4 to 38 fermions held together by a Coulomb-plus-linear potential in two dimensions

N identical fermions move in the two-dimensional continuum at zero total momentum, with H = Σpᵢ²/2m + Σv(rᵢⱼ) over all pairs and v(r) = r − 0.5/r. Units are ħ = m = 1. They have three spin states. Bound the bottom E of the spectrum when these hold 2 + 1 + 1, 5 + 5 + 2, 7 + 6 + 1 or 15 + 15 + 8 particles.

Bounds are rounded outwards (lower ones down, upper ones up), with each boson energy in the summary rounded up. Gaps come from the printed numbers.

Pairs. At zero total momentum H is the sum over pairs of ap² + v with a = 2/N (Hall–Post), so an even pair is above that operator's lowest even level, and an odd pair above its lowest odd one. Even pairs outnumber odd ones by at most Σ(column − row) over the Young diagram whose columns are the spin populations.
Stars. H is also half the sum, over each choice of a central particle, of the others moving independently around it in ap² + v with a = 1/(N − 1) (Lévy-Leblond). They must fill its levels by Pauli's rule. Let Fₙ be the sum of the lowest n states; labels such as 1p count the levels within a partial wave. A spin state with n particles then contributes [(N − n)Fₙ + nFₙ₋₁]/2.
Upper bounds come from determinants of oscillator orbitals, the lowest being exp(−r²/2s), filled in the order x, y, xx, xy, …. With Q quanta, their internal kinetic energy is (Q + (N − 1))/2s, and their potential energy is a sum of Talmi integrals Iₖ, the means of v in the densities r²ᵏ exp(−r²/2s). As v is concave in r², any tangent α + λr² lies above it, and that solvable problem bounds E from the same side (envelope theory).

N = 2 + 1 + 1. At a = 1/2 the even and odd levels are at least 0.254 and 1.863. The diagram gives 2, so at least 2 of the 6 pairs are odd, and E ≥ 4 × 0.254 + 2 × 1.863 ≥ 4.74. At a = 1/3 the lowest states are at or above −0.192 (1s) and 1.507 (1p ×2), so E ≥ F₂ + 4 F₁ = 1 × 1.315 + 4 × (−0.192) ≥ 0.54. The determinant has Q = 1 and ⟨H⟩ = 2/s + 4I₀ + 2I₁. At s = 0.381, I₀, I₁, … ≈ −0.2416, 0.6528, so ⟨H⟩ ≈ 5.25 + 0.34 and E ≤ 5.59. The tangent at r = 1.08 has α ≈ −0.1544 and λ ≈ 0.6614, so E ≤ 6α + 4√(8λ) ≤ 8.28.

N = 5 + 5 + 2. At a = 1/6 the even and odd levels are at least −1.188 and 0.943. The diagram gives −12, so at least 39 of the 66 pairs are odd, and E ≥ 27 × (−1.188) + 39 × 0.943 ≥ 4.70. At a = 1/11 the lowest states are at or above −2.573 (1s), 0.462 (1p ×2), 0.624 (2s) and 1.185 (1d ×2), so E ≥ 7 F₅ + 5 F₄ + 5 F₂ + F₁ = 7 × 0.160 + 5 × (−1.025) + 5 × (−2.111) + 1 × (−2.573) ≥ −17.14. The determinant has Q = 13 and ⟨H⟩ = 12/s + (1313/64)I₀ + (509/16)I₁ − (65/32)I₂ + (201/16)I₃ + (201/64)I₄. At s = 0.213, I₀, I₁, … ≈ −0.77938, 0.18874, 0.57537, 0.84100, 1.0522, so ⟨H⟩ ≈ 56.34 + 2.72 and E ≤ 59.06. The tangent at r = 1.03 has α ≈ −0.2132 and λ ≈ 0.7142, so E ≤ 66α + 24√(24λ) ≤ 85.30.

N = 7 + 6 + 1. At a = 1/7 the even and odd levels are at least −1.479 and 0.822. The diagram gives −28, so on average at least 59.5 of the 91 pairs are odd, and E ≥ 31.5 × (−1.479) + 59.5 × 0.822 ≥ 2.3. At a = 1/13 the lowest states are at or above −3.099 (1s), 0.325 (1p ×2), 0.465 (2s), 1.056 (1d ×2) and 1.291 (2p ×2), so E ≥ 3.5 F₇ + 7.5 F₆ + 3 F₅ + 6.5 F₁ = 3.5 × 1.419 + 7.5 × 0.128 + 3 × (−0.928) + 6.5 × (−3.099) ≥ −17.1. The determinant has Q = 19 and ⟨H⟩ = 16/s + (349/16)I₀ + (809/16)I₁ − (303/16)I₂ + (629/16)I₃ − (89/8)I₄ + (75/8)I₅. At s = 0.207, I₀, I₁, … ≈ −0.8071, 0.1667, 0.5527, 0.8169, 1.027, 1.205, so ⟨H⟩ ≈ 77.29 + 12.34 and E ≤ 89.7. The tangent at r = 1.06 has α ≈ −0.1775 and λ ≈ 0.6816, so E ≤ 91α + 32√(28λ) ≤ 123.7.

N = 15 + 15 + 8. At a = 1/19 the even and odd levels are at least −4.646 and −0.007. The diagram gives −207, so at least 455 of the 703 pairs are odd, and E ≥ 248 × (−4.646) + 455 × (−0.007) ≥ −1156. At a = 1/37 the lowest states are at or above −9.197 (1s), −0.727 (1p ×2), −0.674 (2s), 0.252 (1d ×2), 0.379 (2p ×2), 0.431 (3s), 0.741 (1f ×2), 0.888 (2d ×2) and 1.006 (3p ×2), so E ≥ 23 F₁₅ + 15 F₁₄ + 15 F₈ + 4 F₇ = 23 × (−4.362) + 15 × (−5.368) + 15 × (−10.063) + 4 × (−10.442) ≥ −374. The determinant has Q = 94 and ⟨H⟩ = 65.5/s + ⟨V⟩. At s = 0.109, ⟨H⟩ ≈ 601 − 82 and E ≤ 519. The tangent at r = 0.946 has α ≈ −0.3198 and λ ≈ 0.8238, so E ≤ 703α + 131√(76λ) ≤ 812.

Summary. The first bound puts every pair in the even level. The gap is between the best lower bound and the upper one, relative to the trial state's kinetic energy.
N | no Pauli rule | parity | stars | upper bound | gap
2 + 1 + 1 | 1.52 | 4.74 | 0.54 | 5.59 | 16% (parity)
5 + 5 + 2 | −78.41 | 4.70 | −17.14 | 59.06 | 96% (parity)
7 + 6 + 1 | −134.6 | 2.3 | −17.1 | 89.7 | 113% (parity)
15 + 15 + 8 | −3267 | −1156 | −374 | 519 | 149% (stars)
Subtracting the energy of a Gaussian state of as many bosons proves that antisymmetry costs at least 4.74 − 2.23 = 2.51 for N = 4, 4.70 + 56.99 = 61.69 for N = 12, 2.3 + 100.2 = 102.5 for N = 14 and −374 + 2549 = 2175 for N = 38.